Whole electrons as constraints: the tetrazolide ion (CHN₄⁻) as the C–H bond stretches, (6e, 6o)

The model geometry is planar C2v, with these bond lengths in Å: C–N1, C–N4 1.33; N1–N2, N3–N4 1.33; N2–N3 1.30; C–H 1.08. Angle: N4–C–N1 112°. From there C–H is set to r = 1.08, 2.2, 2.7 and 3.5 Å, the pieces moving rigidly. At each point H is the Coulomb Hamiltonian of 6 electrons in the 6 active orbitals of a ¹A₁ CASSCF/6-31G solution, with 15 inner orbitals (8 a₁, 1 b₁, 6 b₂) kept full. This finite model is defined by its integrals in double precision, and its lower bounds say nothing about the continuum.

The active orbitals are rotated to diagonalize their Löwdin population on one side of the bond, A (C, N1, N2, N3 and N4), assigned to A if that exceeds ½, and made natural within each side. At 3.5 Å, A has orbitals 1, 2, 3, 4 and 5 of these (C2v labels):
1 (a₂): π(N1–N2, N3–N4); N1/N4 2p 76%, N2/N3 2p 23%
2 (b₁): π(N2–N3); N2/N3 2p 92%, C 2p 8%
3 (a₁): on C; C 2p 66%, C 2s 25%
4 (a₂): π*(N–N); N2/N3 2p 77%, N1/N4 2p 22%
5 (b₁): π*(C–N); N1/N4 2p 48%, C 2p 43%
6 (a₁): H 1s

E(r) is H's lowest singlet eigenvalue, in millihartree (mEh) from −256.102 hartree, and the stretching energy is E(3.5 Å) − E(1.08 Å). Do the density-matrix lower bounds share out fractions of an electron, and what does it buy to forbid that?

Energy bounds are rounded outwards (lower ones down, upper ones up). The gaps and percentages that follow come from the printed numbers.

⟨H⟩ is linear in the one- and two-electron density matrices (the moments), so its minimum under conditions that every state obeys is a lower bound, here certified in interval arithmetic. The minimizing moments are called the optimum. With annihilators a, occupations n = a†a and their total N, ⟨B†B⟩ ≥ 0 for any linear combination B of monomials aa (D), a†a† (Q) or a†a (G). For aaa (T1) or a†aa (T2), the three-electron terms cancel in ⟨B†B + BB†⟩ ≥ 0. The moments are spin-invariant, and obey the sum rules ⟨X(N − 6)⟩ = ⟨XS_z⟩ = 0 for X = 1 or a†a.

A count K, meaning a sum of occupations with integer coefficients, has integer eigenvalues, so ⟨(K − j)(K − j − 1)⟩ ≥ 0 for every whole j. This cut is linear in the moments. It says that if ⟨K⟩ has the fractional part f, then K's variance is at least f(1 − f), where G only asks for 0.

Full CI gives a numerically exact trial state Ψ, and a stretching energy of 180.772 mEh. Each lower bound below is followed by its gap to the trial energy, as a share of that. N_A counts the active electrons on A, and is listed by its mean and variance (rounded and uncertified).
r | E ≤ | N_A in Ψ | E ≥ by DQG | its N_A | E ≥ by DQG+T1+T2 | its N_A
1.08 Å | 0.143 | 4.994, 0.410 | −5.10 (2.9%) | 4.995, 0.410 | 0.104 (0.022%) | 4.994, 0.410
2.2 Å | 147.895 | 4.959, 0.139 | 140.61 (4.0%) | 4.960, 0.139 | 147.778 (0.065%) | 4.959, 0.139
2.7 Å | 172.344 | 4.981, 0.047 | 164.90 (4.1%) | 4.979, 0.049 | 172.233 (0.061%) | 4.981, 0.047
3.5 Å | 180.915 | 4.998, 0.005 | 173.76 (4.0%) | 4.997, 0.006 | 180.830 (0.047%) | 4.998, 0.005
At 3.5 Å neither optimum clearly breaks the cut for N_A, but other counts can still be too sharp.

At 3.5 Å, Ψ has the leading weights |221001⟩ 0.938, |201201⟩ 0.029, |021021⟩ 0.011, |111111⟩ 0.011 (digits are occupations), and the mean occupations 1.96, 1.93, 1.00, 0.08, 0.04, 1.00. The DQG optimum has 1.94, 1.91, 1.00, 0.09, 0.06, 1.00. A search over coefficients 0 and ±1 now adds, at first one at a time, cuts that are violated by over 0.001 (n with no arrow counts both spins). Each line describes the optimum under the cuts above it, only the first few are shown, and a sum marked ≈ was taken before rounding. From DQG, each line's cut is the best of up to six tried.

From DQG, where E ≥ 173.76:
K = n₃ + n₆ − n₁↑ − n₂↑ − n₄↑ has the mean 1.001 + 1.003 − 0.970 − 0.957 − 0.043 ≈ 0.034 and, from its terms' variances and covariances, the variance 0.009 + 0.006 + 0.030 + 0.041 + 0.042 + 2(−0.006 − 0.009 − 0.002 + 0.003 + 0.003 + 0.001 − 0.001 + 0.006 − 0.014 − 0.037) ≈ 0.012, below 0.034×0.966 = 0.033 (in Ψ, 0.018 and 0.018). Imposing ⟨K(K − 1)⟩ ≥ 0 gives E ≥ 174.27, with 7.1% of the gap closed.
K = n₂↑ + n₄↓ + n₅↑ + n₆↑ − n₂↓ − n₄↑ − n₅↓ has the mean 0.502 and the variance 0.228, below 0.502×0.498 = 0.250 (in Ψ, 0.501 and 0.264). Imposing ⟨K(K − 1)⟩ ≥ 0 gives E ≥ 174.39, with 8.8% of the gap closed so far.
K = n₁↑ + n₂ + n₄ has the mean 2.9730 and the variance 0.0218, below 0.9730×0.0270 = 0.0263 (in Ψ, 2.9857 and 0.0228). Imposing ⟨(K − 2)(K − 3)⟩ ≥ 0 gives E ≥ 174.44, with 9.5% of the gap closed so far.

At 2.2 Å, the orbitals are 1 [π(N1–N2, N3–N4), a₂], 2 [π(N2–N3), b₁], 3 [on C, a₁], 4 [π*(N–N), a₂], 5 [π*(C–N), b₁] and 6 [H 1s, a₁], with the first 5 on A. Ψ has the leading weights |221001⟩ 0.810, |220002⟩ 0.085, |222000⟩ 0.047, |201201⟩ 0.025, and the mean occupations 1.96, 1.93, 0.96, 0.08, 0.04, 1.04. The DQG optimum has 1.94, 1.92, 0.96, 0.09, 0.06, 1.04.

From DQG, where E ≥ 140.61:
K = n₃ + n₅↑ + n₆ has the mean 2.032 and the variance 0.015, below 0.032×0.968 = 0.031 (in Ψ, 2.019 and 0.018). Imposing ⟨(K − 2)(K − 3)⟩ ≥ 0 gives E ≥ 141.52, with 12% of the gap closed.
K = n₁↑ + n₂↓ + n₄↑ + n₅↓ − n₁↓ − n₄↓ − n₅↑ has the mean 0.9588 and the variance 0.0377, below 0.9588×0.0412 = 0.0395 (in Ψ, 0.9638 and 0.0403). Imposing ⟨K(K − 1)⟩ ≥ 0 gives E ≥ 141.54, with 13% of the gap closed so far.

The lower bounds after up to 25 such cuts each (at most 12 a round), with the share of each gap that the cut for N_A alone closes, and that all of them close (– if the search found none violated by over 0.001 at the start, or there was no gap):
r | DQG and cuts | N_A alone | all cuts | DQG+T1+T2 and cuts | N_A alone | all cuts
1.08 Å | −4.17 (2.4%) | – | 18% | 0.104 (0.022%) | – | –
2.2 Å | 141.54 (3.5%) | – | 13% | 147.778 (0.065%) | – | –
2.7 Å | 165.72 (3.7%) | – | 11% | 172.233 (0.061%) | – | –
3.5 Å | 174.53 (3.5%) | – | 11% | 180.830 (0.047%) | – | –

At 3.5 Å, DQG with cuts (1.8 s, the whole search included) is still looser than DQG+T1+T2 without (0.2 s). In this orbital space the stretching energy is at least 173.76 − 0.143 = 173.617 mEh by DQG, and at least 180.830 − 0.143 = 180.687 by DQG+T1+T2.